Raising a lower bound with many small moment matrices: 8 electrons in 6 orbitals of NF at 1.85 Å

NF, with its nuclei 1.85 Å apart along z. We keep 8 electrons in 6 localized ROHF/cc-pVTZ orbitals of the triplet, and freeze the other 8. Filled in the mean field: 1 = s(F), 2 = s(N), 3 = σ(N–F). Half filled: 4 = px(N), 5 = py(N). Empty: 6 = σ*(N–F).

Let a_p and b_p remove an up and a down electron from orbital p, and E_pq = a_p†a_q + b_p†b_q. Then H = Σ h_pq E_pq + ½ Σ (pq|rs) (E_pq E_rs − δ_qr E_ps) is defined by these rounded integrals, with h_pq = h_qp and (pq|rs) = (qp|rs) = (rs|pq). Any others are set to zero. That can drop small repulsion integrals. With that and the rounding, this H is only a model of the active space. Energies are in millihartree.
h11 = −4639, h22 = −4263, h33 = −4104, h44 = −3866, h55 = −3866, h66 = −3932, h12 = 6, h13 = −339, h16 = 164, h23 = −179, h26 = −188, h36 = −5
(11|11) = 927, (11|22) = 253, (11|33) = 672, (11|44) = 265, (11|55) = 265, (11|66) = 474, (22|22) = 715, (22|33) = 394, (22|44) = 695, (22|55) = 695, (22|66) = 580, (33|33) = 678, (33|44) = 399, (33|55) = 399, (33|66) = 553, (44|44) = 741, (44|55) = 666, (44|66) = 570, (55|55) = 741, (55|66) = 570, (66|66) = 620
(13|13) = 99, (14|14) = 2, (15|15) = 2, (16|16) = 53, (23|23) = 33, (24|24) = 141, (25|25) = 141, (26|26) = 97, (34|34) = 10, (35|35) = 10, (36|36) = 203, (45|45) = 38, (46|46) = 30, (56|56) = 30
(11|12) = 4, (11|13) = −34, (11|16) = 38, (11|23) = 7, (11|26) = 52, (11|36) = −257, (22|12) = −7, (22|13) = 21, (22|16) = −36, (22|23) = −8, (22|26) = −29, (22|36) = 169, (33|12) = −4, (33|13) = 61, (33|16) = −38, (33|23) = 29, (33|26) = 64, (33|36) = −134, (44|12) = −9, (44|13) = 21, (44|16) = −35, (44|23) = 10, (44|26) = 7, (44|36) = 158, (55|12) = −9, (55|13) = 21, (55|16) = −35, (55|23) = 10, (55|26) = 7, (55|36) = 158, (66|12) = −6, (66|13) = 32, (66|16) = −36, (66|23) = 20, (66|26) = 34, (66|36) = 42
(12|13) = −6, (12|16) = 5, (12|23) = −3, (12|26) = −5, (12|36) = −4, (13|16) = −71, (13|23) = 8, (13|26) = 8, (13|36) = −9, (14|24) = −4, (14|46) = −2, (15|25) = −4, (15|56) = −2, (16|23) = −5, (16|26) = −5, (16|36) = −8, (23|26) = 54, (23|36) = 9, (24|34) = 7, (24|46) = 14, (25|35) = 7, (25|56) = 14, (26|36) = −10, (34|46) = 17, (35|56) = 17

E₀ is the lowest energy of this finite-basis H for 8 electrons with total spin 1. ⟨H⟩ is linear in the moments γ_pq = ⟨E_pq⟩ and Γ(pq|rs) = ⟨E_pq E_rs⟩ − δ_qr γ_ps, the spin-free one- and two-electron reduced density matrices (RDMs). As H is real, we can take the state to be real, with γ_pq = γ_qp and Γ(pq|rs) = Γ(rs|pq) = Γ(qp|sr). Minimizing ⟨H⟩ over all values of the moments that meet a chosen set of necessary conditions is a semidefinite program, and gives a lower bound (the variational 2-RDM method, or bootstrap).

Our operators are the excitations E_pq, the triplet excitations M_pq = √6 b_p†a_q, the singlet pairs S_pq = b_q a_p + b_p a_q, the triplet pairs T_pq = √6 a_q a_p, the hole pairs S† and T†, and c_p = √2 a_p and c†. The square roots only clear fractions. Averaging a state over all directions of its spin leaves γ and Γ unchanged, so we always do so, for trial states too. Then γ and Γ determine the averages of our operators' products, through ⟨a_p†a_q⟩ = γ_pq/2, ⟨a_p†b_r†b_s a_q⟩ = [2Γ(pq|rs) + Γ(ps|rq)]/6 and ⟨a_p†a_r†a_s a_q⟩ = [Γ(pq|rs) − Γ(ps|rq)]/6, and the same with a and b exchanged.

The N-representability conditions that we impose are:
- Sum rules, two for the number of electrons and one for the total spin: Σ γ_pp = 8, Σ_r Γ(pq|rr) = 7γ_pq and Σ Γ(pq|qp) = −20.
- The square O†O has ⟨O†O⟩ ≥ 0 for every real combination O of the operators in a chosen basis, so that their moment matrix ⟨A†B⟩ is positive semidefinite. It has a block for each type of operator, and the constant 1 counts as type E. Complete blocks give the P (S, T), Q (S†, T†) and G (E, M) conditions.

For a cubic operator O, the three-body terms cancel in the anticommutator {O†, O} = O†O + OO†, which we take as its square. So ⟨{O†, O}⟩ ≥ 0 is one more condition on the same moments (Erdahl). Cubic operators in the basis get blocks of their own, with entries ⟨{A†, B}⟩. The blocks Ec and Ma hold the products E_pq c_r (spin 1/2) and M_pq a_r (spin 3/2), and if complete they give the T2 condition. Sc and Ta hold S_pq c_r (spin 1/2) and T_pq a_r (spin 3/2), and give T1. Not all are independent, as S_pq c_r + S_qr c_p + S_rp c_q = 0.

This H is small enough to diagonalize, so we do that first. To make a trial state, we take the main kets of the exact lowest state, and optimize and round their amplitudes. This trial state, which we don't normalize, gives an upper bound. In its kets, pq creates the singlet pair a_p†b_q† + a_q†b_p†, pp creates a_p†b_p†, and a lone p creates a_p†.
ψ = 200|11 22 33 4 5⟩ − 59|11 22 66 4 5⟩ + 24|11 22 34 5 6⟩ − 24|11 22 35 4 6⟩ − 12|11 33 66 4 5⟩ − 11|11 23 66 4 5⟩ − 10|14 22 33 5 6⟩ − 9|13 22 66 4 5⟩ − 5|22 33 45 1 6⟩ − 4|11 22 36 4 5⟩ − 4|22 33 66 4 5⟩ − |11 24 66 3 5⟩ + |11 25 66 3 4⟩
Its energy is U ≈ −20729.928, and its correlation energy, counted from its first ket, is 76. The orbitals hold 1.99, 1.99, 1.78, 1.00, 1.00 and 0.24 electrons. By the gap we mean U minus the lower bound, and by a gain or loss a rise or fall of the lower bound. We also use E₀ to judge our progress and decide when to stop.

We start with every linear and quadratic operator in the basis. The bound is then −20736.10.

Small matrices are cheaper than large ones, so instead of enlarging that basis we now choose small sets of operators of one type, and require each set's own moment matrix to be positive semidefinite. Sets may overlap. A step can start a new set, extend one, or merge two, and its cost is the number of new entries below the diagonal. At each step we look for moves that would rule out the current minimizer, and shortlist them by cheap estimates that use ψ. We try each candidate by solving again, and keep the one that gains most for its cost. Those that we show or work through are picked afterwards: the best of each sort of move, and a random sample of the others. Choices are made before rounding, and ties or very near ties are broken arbitrarily. Gains, losses and computed bounds follow from the rounded gaps, so a very small gain or loss shows as zero. Moments, matrix entries, weights and other diagnostics are each rounded from unrounded values, so they can disagree in the last digits, or show as zero when small. Numbers are computed in floating point unless they are called proved. Proved bounds are rounded outwards, and the windows between them come from the printed numbers, as do percentages. By the minimizer we mean the optimal moments, taken near their analytic centre if they aren't unique.

Steps 1 to 13, showing only what we keep:
step | gap | choice | cost | gain
1 | 6.17 | start {S46c3, S66c4} | 1 | 0.50
2 | 5.67 | start {S33c5, S56c3} | 1 | 0.96
3 | 4.71 | add S33c4 to {S46c3, S66c4} | 2 | 0.20
4 | 4.51 | add S34c6 to {S33c4, S46c3, S66c4} | 3 | 0.31
5 | 4.20 | start {E22c5, E25c2} | 1 | 0.20
6 | 4.00 | start {E53c3, E53c6, E56c6} | 3 | 0.60
7 | 3.40 | add E56c3 to {E53c3, E53c6, E56c6} | 3 | 0.43
8 | 2.968 | add S24c6 to {S33c4, S34c6, S46c3, S66c4} | 4 | 0.260
9 | 2.708 | add E52c6 to {E53c3, E53c6, E56c3, E56c6} | 4 | 0.152
10 | 2.556 | add S45c2 to {S33c5, S56c3} | 2 | 0.073
11 | 2.483 | add E25c3 to {E22c5, E25c2} | 2 | 0.040
12 | 2.443 | add S46c1 to {S24c6, S33c4, S34c6, S46c3, S66c4} | 5 | 0.065
13 | 2.378 | add E56c1 to {E52c6, E53c3, E53c6, E56c3, E56c6} | 5 | 0.061

Step 14. The gap is 2.317. We try 23 candidates, and show 8.
candidate | a violated O | ⟨{O†, O}⟩ | in ψ | cost | gain
add E26c5 to {E22c5, E25c2, E25c3} | E25c2 + 0.5 E22c5 + 0.07 E25c3 + 0.01 E26c5 | −0.00017 | 0.0041 | 3 | 0.007
add E64c4 to {E22c5, E25c2, E25c3} | E64c4 | −0.0054 | 0 | 3 | 0.005
add E56c2 to {E52c6, E53c3, E53c6, E56c1, E56c3, E56c6} | E56c3 − 0.24 E53c6 − 0.2 E56c2 − 0.18 E56c6 + 0.17 E53c3 − 0.14 E56c1 | −0.0016 | 0.010 | 6 | 0.042
add S44c2 to {S33c5, S45c2, S56c3} | S44c2 | −0.0087 | 0 | 3 | 0.023
add S45c3 to {S33c5, S45c2, S56c3} | S45c3 | −0.0012 | 0 | 3 | 0.016
add S23c4 to {S24c6, S33c4, S34c6, S46c1, S46c3, S66c4} | (no short one found with round coefficients and a sizeable violation) | – | – | 6 | 0.016
add S26c4 to {S24c6, S33c4, S34c6, S46c1, S46c3, S66c4} | (no short one found with round coefficients and a sizeable violation) | – | – | 6 | 0.044
start {M22a6, M32a6, M42a4, M52a5} | M22a6 + 0.2 M32a6 − 0.03 M52a5 − 0.02 M42a4 | −0.0014 | 0.0015 | 6 | 0.004
We add S44c2 to {S33c5, S45c2, S56c3}.

The dual solution is a certificate: it writes ⟨H⟩ as the bound plus nonnegative terms, such as weighted squares. A term's slack is its value in ψ, so the slacks add up to the gap and show where the bound, or ψ, falls short. In a tight certificate, an operator's square can therefore have a large weight only if the operator nearly annihilates ψ. A certificate's split into squares isn't unique, so squares that we quote in different places can come from different splits.

Step 15. The gap is 2.294. We try 22 candidates, and show 6.
Slack in each block or other part of the certificate, leaving out any that rounds to zero: E 0.16, M 0.62, S 0.10, S† 0.63, T† 0.04, Ec 0.44, Sc 0.30.
Terms with most slack, taking at most one from each block: the square of M26 + 0.6 M36 − 0.58 M23 + 0.44 M22 + … with weight 56 has 0.6; the square of S24† + 0.13 S34† + 0.05 S46† − 0.05 S14† with weight 150 has 0.36.
For A = S45c3,
⟨{A†, A}⟩ = 4 − 2γ33 − 2γ44 − 2γ55 + Γ(33|44) + Γ(33|55) + 2Γ(44|55) + 2Γ(45|54) = −0.0014
So O = A has ⟨{O†, O}⟩ = −0.0014, against 0 in ψ.
candidate | a violated O | ⟨{O†, O}⟩ | in ψ | cost | gain
add E64c4 to {E22c5, E25c2, E25c3} | E64c4 | −0.0032 | 0 | 3 | 0.001
add S22c4 to {S24c6, S33c4, S34c6, S46c1, S46c3, S66c4} | (no short one found with round coefficients and a sizeable violation) | – | – | 6 | 0.039
add S26c4 to {S24c6, S33c4, S34c6, S46c1, S46c3, S66c4} | S46c3 + 0.2 S24c6 + 0.14 S26c4 − 0.13 S46c1 + 0.06 S66c4 − 0.056 S33c4 | −0.00025 | 0.0070 | 6 | 0.041
add S45c3 to {S24c6, S33c4, S34c6, S46c1, S46c3, S66c4} | S45c3 | −0.0014 | 0 | 6 | 0.013
add S55c2 to {S33c5, S44c2, S45c2, S56c3} | S55c2 − 0.7 S44c2 | −0.0065 | 0 | 4 | 0.018
start {E22c4, E24c2} | E24c2 + 0.5 E22c4 | −0.0058 | 0.0049 | 1 | 0.089
We start {E22c4, E24c2}.

Step 16. The gap is 2.205. We try 24 candidates, and show 7.
candidate | a violated O | ⟨{O†, O}⟩ | in ψ | cost | gain
add E25c6 to {E22c5, E25c2, E25c3} | E25c2 + 0.5 E22c5 + 0.06 E25c3 + 0.01 E25c6 | −0.00015 | 0.0040 | 3 | 0.006
add E52c2 to {E52c6, E53c3, E53c6, E56c1, E56c3, E56c6} | (no short one found with round coefficients and a sizeable violation) | – | – | 6 | 0.035
add E24c1 to {E22c4, E24c2} | E24c2 + 0.5 E22c4 − 0.2 E24c1 | −0.00064 | 0.0044 | 2 | 0.017
add E24c3 to {E22c4, E24c2} | E24c2 + 0.5 E22c4 + 0.06 E24c3 | −0.00081 | 0.0040 | 2 | 0.024
add S45c3 to {S24c6, S33c4, S34c6, S46c1, S46c3, S66c4} | S45c3 | −0.0018 | 0 | 6 | 0.027
add S46c2 to {S24c6, S33c4, S34c6, S46c1, S46c3, S66c4} | S46c3 − 0.2 S34c6 − 0.2 S46c2 − 0.14 S46c1 − 0.08 S33c4 + 0.08 S66c4 | −0.0011 | 0.0093 | 6 | 0.048
start {S13c2, S22c3, S33c2, S66c2} | S66c2 + 0.3 S33c2 − 0.1 S13c2 + 0.05 S22c3 | −0.013 | 0.0047 | 6 | 0.071
We start {S13c2, S22c3, S33c2, S66c2}.

Step 17. The gap is 2.134. We try 23 candidates, and show 7.
The minimizer has Γ(36|55) = 0.1155 (0.1174 in ψ; coefficient 316 in ⟨H⟩, counting every term with this moment). For A = E45c3 and B = E45c6,
⟨{A†, A}⟩ = 2γ44 − Γ(33|44) + Γ(33|55) + 2Γ(45|54) = −0.0010
⟨{A†, B}⟩ = −Γ(36|44) + Γ(36|55) = −0.0009, ⟨{B†, B}⟩ = 2γ44 − Γ(44|66) + 2Γ(45|54) + Γ(55|66) = 0.001
So O = A + 0.4B has ⟨{O†, O}⟩ = −0.0016, against 0 in ψ.
candidate | a violated O | ⟨{O†, O}⟩ | in ψ | cost | gain
merge {S33c5, S44c2, S45c2, S56c3} and {S13c2, S22c3, S33c2, S66c2} | S44c2 + S66c2 + 0.3 S33c2 − 0.1 S13c2 + 0.05 S22c3 | −0.016 | 0.0047 | 16 | 0.022
add E32c5 to {E22c5, E25c2, E25c3} | E25c2 + 0.5 E22c5 + 0.07 E25c3 + 0.03 E32c5 | −0.00026 | 0.0040 | 3 | 0.011
add E24c3 to {E22c4, E24c2} | E24c2 + 0.5 E22c4 + 0.06 E24c3 | −0.00087 | 0.0040 | 2 | 0.025
add S13c4 to {S24c6, S33c4, S34c6, S46c1, S46c3, S66c4} | (no short one found with round coefficients and a sizeable violation) | – | – | 6 | 0.025
add S26c4 to {S24c6, S33c4, S34c6, S46c1, S46c3, S66c4} | S46c3 + 0.2 S24c6 + 0.15 S26c4 − 0.13 S46c1 + 0.06 S66c4 − 0.05 S33c4 | −0.00086 | 0.0068 | 6 | 0.047
start {E45c3, E45c6} | E45c3 + 0.4 E45c6 | −0.0016 | 0 | 1 | 0.005
start {S45c3, S45c6} | S45c3 + 0.3 S45c6 | −0.00090 | 0 | 1 | 0.009
We add E24c3 to {E22c4, E24c2}.

Step 18. The gap is 2.109. We try 25 candidates, and show 7.
For A = E25c2, B = E22c5, C = E25c3 and D = E25c6,
⟨{A†, A}⟩ = 2γ22 − Γ(22|22) + Γ(22|55) + 2Γ(25|52) = 1.98325
⟨{A†, B}⟩ = −γ22 − Γ(22|22) = −3.96488, ⟨{B†, B}⟩ = 2γ22 + 2Γ(22|22) = 7.92976
⟨{A†, C}⟩ = −Γ(22|23) + Γ(23|55) = 0.00614, ⟨{B†, C}⟩ = −Γ(22|23) + Γ(25|53) = −0.0388, ⟨{C†, C}⟩ = 2γ22 − Γ(22|33) + 2Γ(25|52) + Γ(33|55) = 0.219
⟨{A†, D}⟩ = −Γ(22|26) + Γ(26|55) = −0.0002, ⟨{B†, D}⟩ = −Γ(22|26) + Γ(25|56) = −0.020, ⟨{C†, D}⟩ = −Γ(22|36) + Γ(36|55) = −0.117, ⟨{D†, D}⟩ = 2γ22 − Γ(22|66) + 2Γ(25|52) + Γ(55|66) = 1.76
So O = A + 0.5B + 0.07C + 0.01D has ⟨{O†, O}⟩ = −0.00017, against 0.0040 in ψ.
candidate | a violated O | ⟨{O†, O}⟩ | in ψ | cost | gain
merge {S33c5, S44c2, S45c2, S56c3} and {S13c2, S22c3, S33c2, S66c2} | S44c2 + S66c2 + 0.3 S33c2 − 0.1 S13c2 + 0.05 S22c3 | −0.017 | 0.0047 | 16 | 0.023
add E25c6 to {E22c5, E25c2, E25c3} | E25c2 + 0.5 E22c5 + 0.07 E25c3 + 0.01 E25c6 | −0.00017 | 0.0040 | 3 | 0.007
add E35c2 to {E22c5, E25c2, E25c3} | E25c2 + 0.5 E22c5 + 0.07 E25c3 + 0.03 E35c2 | −0.00028 | 0.0035 | 3 | 0.009
add E56c2 to {E52c6, E53c3, E53c6, E56c1, E56c3, E56c6} | E56c3 − 0.2 E53c6 − 0.2 E56c2 − 0.17 E56c6 + 0.16 E53c3 − 0.14 E56c1 | −0.0016 | 0.0093 | 6 | 0.047
add S26c4 to {S24c6, S33c4, S34c6, S46c1, S46c3, S66c4} | S46c3 + 0.2 S24c6 + 0.15 S26c4 − 0.14 S46c1 − 0.06 S33c4 + 0.06 S66c4 | −0.00079 | 0.0071 | 6 | 0.047
add S11c2 to {S13c2, S22c3, S33c2, S66c2} | S66c2 + 0.3 S33c2 − 0.1 S13c2 + 0.05 S22c3 + 0.02 S11c2 | −0.0023 | 0.0023 | 4 | 0.020
start {E11c6, E44c6, E64c4} | E64c4 − 0.3 E44c6 + 0.16 E11c6 | −0.0060 | 0.0011 | 3 | 0.001
We add E56c2 to {E52c6, E53c3, E53c6, E56c1, E56c3, E56c6}.

Step 19. The gap is 2.062. We try 23 candidates, and show 5.
The minimizer has Γ(44|66) = 0.242 (0.238 in ψ). For A = E45c6 and B = E54c6,
⟨{A†, A}⟩ = 2γ44 − Γ(44|66) + 2Γ(45|54) + Γ(55|66) = −0.0009
⟨{A†, B}⟩ = 2Γ(45|45) = 0.0013, ⟨{B†, B}⟩ = 2γ55 + Γ(44|66) + 2Γ(45|54) − Γ(55|66) = 0.004
So O = A − 0.2B has ⟨{O†, O}⟩ = −0.0013, against 0 in ψ.
candidate | a violated O | ⟨{O†, O}⟩ | in ψ | cost | gain
merge {S33c5, S44c2, S45c2, S56c3} and {S13c2, S22c3, S33c2, S66c2} | S44c2 + S66c2 + 0.3 S33c2 − 0.1 S13c2 + 0.05 S22c3 | −0.017 | 0.0047 | 16 | 0.023
add E52c2 to {E52c6, E53c3, E53c6, E56c1, E56c2, E56c3, E56c6} | (no short one found with round coefficients and a sizeable violation) | – | – | 7 | 0.033
add S26c4 to {S24c6, S33c4, S34c6, S46c1, S46c3, S66c4} | S46c3 + 0.18 S24c6 + 0.14 S26c4 − 0.14 S46c1 + 0.06 S66c4 − 0.05 S33c4 | −0.00037 | 0.0067 | 6 | 0.039
start {E45c6, E54c6} | E45c6 − 0.2 E54c6 | −0.0013 | 0 | 1 | 0.000
start {S45c2, S45c3} | S45c3 − 0.8 S45c2 | −0.0016 | 0 | 1 | 0.008
We start {S45c2, S45c3}.

Step 20. The gap is 2.054. We try 23 candidates, and show 8.
For A = S44c2 and B = S55c2,
⟨{A†, A}⟩ = 8 − 4γ22 − 8γ44 + 4Γ(22|44) + 4Γ(44|44) = 0
⟨{A†, B}⟩ = 4Γ(45|45) = 0.0033, ⟨{B†, B}⟩ = 8 − 4γ22 − 8γ55 + 4Γ(22|55) + 4Γ(55|55) = 0.009
So O = A − 0.3B has ⟨{O†, O}⟩ = −0.0012, against 0 in ψ.
candidate | a violated O | ⟨{O†, O}⟩ | in ψ | cost | gain
merge {S33c5, S44c2, S45c2, S56c3} and {S13c2, S22c3, S33c2, S66c2} | S44c2 + S66c2 + 0.3 S33c2 − 0.1 S13c2 + 0.05 S22c3 | −0.019 | 0.0047 | 16 | 0.028
add E53c2 to {E52c6, E53c3, E53c6, E56c1, E56c2, E56c3, E56c6} | (no short one found with round coefficients and a sizeable violation) | – | – | 7 | 0.046
add S13c4 to {S24c6, S33c4, S34c6, S46c1, S46c3, S66c4} | (no short one found with round coefficients and a sizeable violation) | – | – | 6 | 0.025
add S26c4 to {S24c6, S33c4, S34c6, S46c1, S46c3, S66c4} | S46c3 + 0.2 S24c6 + 0.14 S26c4 − 0.14 S46c1 + 0.06 S66c4 − 0.05 S33c4 | −0.00044 | 0.0069 | 6 | 0.042
start {S13c2, S33c2, S44c2, S66c2} | S44c2 + 0.45 S66c2 + 0.13 S33c2 − 0.04 S13c2 | −0.0052 | 0.0042 | 6 | 0.020
start {S33c2, S44c2, S66c2} | S44c2 + 0.2 S66c2 + 0.06 S33c2 | −0.0019 | 0.0020 | 3 | 0.013
start {S33c2, S44c2, S66c2, S66c3} | S44c2 + 0.25 S66c2 − 0.1 S66c3 + 0.07 S33c2 | −0.0025 | 0.0025 | 6 | 0.015
start {S44c2, S55c2} | S44c2 − 0.3 S55c2 | −0.0012 | 0 | 1 | 0.007
We add S26c4 to {S24c6, S33c4, S34c6, S46c1, S46c3, S66c4}.

Step 21. The gap is 2.012. We try 25 candidates, and show 7.
candidate | a violated O | ⟨{O†, O}⟩ | in ψ | cost | gain
merge {S33c5, S44c2, S45c2, S56c3} and {S13c2, S22c3, S33c2, S66c2} | S44c2 + S66c2 + 0.3 S33c2 − 0.1 S13c2 + 0.04 S22c3 | −0.018 | 0.0050 | 16 | 0.028
add E32c4 to {E22c4, E24c2, E24c3} | E24c2 + 0.5 E22c4 + 0.07 E24c3 + 0.04 E32c4 | −0.00042 | 0.0041 | 3 | 0.013
add S45c6 to {S45c2, S45c3} | S45c3 + 0.3 S45c6 | −0.00046 | 0 | 2 | 0.014
add S34c2 to {S24c6, S26c4, S33c4, S34c6, S46c1, S46c3, S66c4} | (no short one found with round coefficients and a sizeable violation) | – | – | 7 | 0.047
start {S33c2, S44c2, S66c2} | S44c2 + 0.2 S66c2 + 0.06 S33c2 | −0.0020 | 0.0020 | 3 | 0.012
start {S55c3, S55c6} | S55c3 + 0.2 S55c6 | −0.0080 | 0 | 1 | 0.000
start {S55c3, S55c6, S66c3} | S55c3 + 0.2 S55c6 + 0.1 S66c3 | −0.010 | 0.0006 | 3 | 0.000
We add S45c6 to {S45c2, S45c3}.

Step 22. The gap is 1.998. We try 25 candidates, and show 9.
For A = E45c3,
⟨{A†, A}⟩ = 2γ44 − Γ(33|44) + Γ(33|55) + 2Γ(45|54) = −0.0025
So O = A has ⟨{O†, O}⟩ = −0.0025, against 0 in ψ.
candidate | a violated O | ⟨{O†, O}⟩ | in ψ | cost | gain
merge {S33c5, S44c2, S45c2, S56c3} and {S13c2, S22c3, S33c2, S66c2} | S44c2 + S66c2 + 0.3 S33c2 − 0.1 S13c2 + 0.05 S22c3 | −0.020 | 0.0047 | 16 | 0.028
add E26c5 to {E22c5, E25c2, E25c3} | E25c2 + 0.5 E22c5 + 0.07 E25c3 + 0.01 E26c5 | −0.00017 | 0.0041 | 3 | 0.008
add E45c3 to {E22c5, E25c2, E25c3} | E45c3 | −0.0025 | 0 | 3 | 0.000
add E52c2 to {E52c6, E53c3, E53c6, E56c1, E56c2, E56c3, E56c6} | (no short one found with round coefficients and a sizeable violation) | – | – | 7 | 0.034
add E53c2 to {E52c6, E53c3, E53c6, E56c1, E56c2, E56c3, E56c6} | (no short one found with round coefficients and a sizeable violation) | – | – | 7 | 0.041
add E54c4 to {E52c6, E53c3, E53c6, E56c1, E56c2, E56c3, E56c6} | (no short one found with round coefficients and a sizeable violation) | – | – | 7 | 0.011
add S44c2 to {S13c2, S22c3, S33c2, S66c2} | S44c2 + S66c2 + 0.3 S33c2 − 0.1 S13c2 + 0.05 S22c3 | −0.020 | 0.0047 | 4 | 0.028
start {E45c2, E45c3} | E45c3 − 0.3 E45c2 | −0.0036 | 0 | 1 | 0.001
start {S55c2, S55c3} | S55c3 − 0.4 S55c2 | −0.011 | 0 | 1 | 0.001
We add S44c2 to {S13c2, S22c3, S33c2, S66c2}.

Step 23. The gap is 1.970. We try 25 candidates, and show 5.
candidate | a violated O | ⟨{O†, O}⟩ | in ψ | cost | gain
add E32c4 to {E22c4, E24c2, E24c3} | E24c2 + 0.5 E22c4 + 0.07 E24c3 + 0.04 E32c4 | −0.00039 | 0.0041 | 3 | 0.012
add E52c2 to {E52c6, E53c3, E53c6, E56c1, E56c2, E56c3, E56c6} | (no short one found with round coefficients and a sizeable violation) | – | – | 7 | 0.034
add S44c3 to {S33c5, S44c2, S45c2, S56c3} | S44c2 + 0.3 S44c3 | −0.0017 | 0 | 4 | 0.008
add S34c2 to {S24c6, S26c4, S33c4, S34c6, S46c1, S46c3, S66c4} | (no short one found with round coefficients and a sizeable violation) | – | – | 7 | 0.044
start {S55c2, S55c3} | S55c3 − 0.3 S55c2 | −0.015 | 0 | 1 | 0.001
We add S34c2 to {S24c6, S26c4, S33c4, S34c6, S46c1, S46c3, S66c4}.

Step 24. The gap is 1.926. We try 24 candidates, and show 7.
The minimizer has Γ(23|55) = 0.034 (0.030 in ψ; coefficient 20 in ⟨H⟩). For A = S55c3 and B = S55c2,
⟨{A†, A}⟩ = 8 − 4γ33 − 8γ55 + 4Γ(33|55) + 4Γ(55|55) = −0.009
⟨{A†, B}⟩ = −4γ23 + 4Γ(23|55) = 0.008, ⟨{B†, B}⟩ = 8 − 4γ22 − 8γ55 + 4Γ(22|55) + 4Γ(55|55) = 0.01
So O = A − 0.4B has ⟨{O†, O}⟩ = −0.014, against 0 in ψ.
candidate | a violated O | ⟨{O†, O}⟩ | in ψ | cost | gain
add E53c1 to {E52c6, E53c3, E53c6, E56c1, E56c2, E56c3, E56c6} | (no short one found with round coefficients and a sizeable violation) | – | – | 7 | 0.011
add S11c2 to {S13c2, S22c3, S33c2, S44c2, S66c2} | S66c2 + 0.3 S33c2 − 0.1 S13c2 + 0.05 S22c3 + 0.02 S11c2 | −0.0023 | 0.0023 | 5 | 0.019
add S55c2 to {S13c2, S22c3, S33c2, S44c2, S66c2} | S66c2 + 0.7 S55c2 + 0.3 S33c2 − 0.1 S13c2 + 0.05 S22c3 | −0.0092 | 0.0047 | 5 | 0.030
add S55c3 to {S13c2, S22c3, S33c2, S44c2, S66c2} | S55c3 | −0.0090 | 0 | 5 | 0.001
start {E45c2, E45c3} | E45c3 − 0.3 E45c2 | −0.0065 | 0 | 1 | 0.001
start {S55c2, S55c3} | S55c3 − 0.4 S55c2 | −0.014 | 0 | 1 | 0.001
start {S55c3, S66c3} | S55c3 + 0.2 S66c3 | −0.011 | 0.0023 | 1 | 0.000
We add S55c2 to {S13c2, S22c3, S33c2, S44c2, S66c2}.

Step 25. The gap is 1.896. We try 25 candidates, and show 5.
candidate | a violated O | ⟨{O†, O}⟩ | in ψ | cost | gain
add E45c3 to {E22c5, E25c2, E25c3} | E45c3 | −0.0020 | 0 | 3 | 0.000
add E53c2 to {E52c6, E53c3, E53c6, E56c1, E56c2, E56c3, E56c6} | (no short one found with round coefficients and a sizeable violation) | – | – | 7 | 0.037
add S13c4 to {S24c6, S26c4, S33c4, S34c2, S34c6, S46c1, S46c3, S66c4} | (no short one found with round coefficients and a sizeable violation) | – | – | 8 | 0.025
add S34c1 to {S24c6, S26c4, S33c4, S34c2, S34c6, S46c1, S46c3, S66c4} | (no short one found with round coefficients and a sizeable violation) | – | – | 8 | 0.011
start {S55c2, S55c3} | S55c3 − 0.4 S55c2 | −0.010 | 0 | 1 | 0.000
We add E53c2 to {E52c6, E53c3, E53c6, E56c1, E56c2, E56c3, E56c6}.

Step 26. The gap is 1.859. We try 24 candidates, and show 4.
candidate | a violated O | ⟨{O†, O}⟩ | in ψ | cost | gain
add E35c2 to {E22c5, E25c2, E25c3} | E25c2 + 0.5 E22c5 + 0.06 E25c3 + 0.03 E35c2 | −0.00033 | 0.0035 | 3 | 0.012
add S13c4 to {S24c6, S26c4, S33c4, S34c2, S34c6, S46c1, S46c3, S66c4} | (no short one found with round coefficients and a sizeable violation) | – | – | 8 | 0.024
add S55c3 to {S24c6, S26c4, S33c4, S34c2, S34c6, S46c1, S46c3, S66c4} | S55c3 | −0.0082 | 0 | 8 | 0.000
start {S55c2, S55c3} | S55c3 − 0.4 S55c2 | −0.013 | 0 | 1 | 0.000
We add E35c2 to {E22c5, E25c2, E25c3}.

We stop here to keep the program small. We end with 7 sets and 89 entries, for which the bound is −20731.775 and the gap is 1.847:
set | loss if removed
E22c4, E24c2, E24c3 | 0.113
E52c6, E53c2, E53c3, E53c6, E56c1, E56c2, E56c3, E56c6 | 1.62
E22c5, E25c2, E25c3, E35c2 | 0.240
S33c5, S44c2, S45c2, S56c3 | 0.000
S45c2, S45c3, S45c6 | 0.030
S24c6, S26c4, S33c4, S34c2, S34c6, S46c1, S46c3, S66c4 | 3.03
S13c2, S22c3, S33c2, S44c2, S55c2, S66c2 | 0.105
Merging all the sets of each type would take 276 entries and leave a gap of 1.845.

Completing every cubic block would leave a gap of 0.220.

The sum-of-squares certificate for the conditions that we chose, rounded to rational numbers and verified in exact arithmetic, proves E₀ ≥ −20731.776. These are some of its main squares:
weight | operator | slack
101 | E36 − 0.78 E33 − 0.62 E26 + 3.09 + … | 0.08
45 | E25c2 + 0.5 E22c5 + 0.06 E25c3 + 0.03 E35c2 | 0.16
31 | E24c2 + 0.5 E22c4 + 0.06 E24c3 | 0.13
14 | E56c3 − 0.61 E53c6 − 0.26 E56c6 + 0.26 E53c3 + … | 0.20
14 | S46c3 − 0.61 S34c6 + 0.42 S24c6 + 0.25 S26c4 + … | 0.21
8.5 | S66c2 + 0.29 S33c2 + 0.28 S55c2 − 0.09 S13c2 + … | 0.04
To see why E24c2 and E22c4 go together, note that E24c2|11 22 33 4 5⟩ = −0.5 E22c4|11 22 33 4 5⟩. So this ket of ψ is annihilated by E24c2 + 0.5 E22c4. Its square averages to 0.005 in ψ, against 2.0 for E24c2 alone.
Note that E56c3|11 22 35 4 6⟩ = E53c3|11 22 33 4 5⟩ and E56c3|11 22 36 4 5⟩ = E53c3|11 22 33 4 5⟩. In ψ, |11 22 35 4 6⟩, |11 22 36 4 5⟩ and |11 22 33 4 5⟩ have amplitudes −24, −4 and 200, so they cancel in E56c3 + 0.14 E53c3. Its square averages to 0.023 in ψ, against 0.049 for E56c3 alone.
Note that S66c2|11 22 66 4 5⟩ = S33c2|11 22 33 4 5⟩. These kets have amplitudes −59 and 200 in ψ, so they cancel in S66c2 + 0.29 S33c2. Its square averages to 0.050 in ψ, against 0.64 for S66c2 alone.

With the trial state, we have proved −20731.776 ≤ E₀ ≤ −20729.928, a window of 1.848, or 2.4% of ψ's correlation energy. Our earlier diagonalization gave E₀ ≈ −20730.061, so the lower bound is off by 1.715 and the upper by 0.133.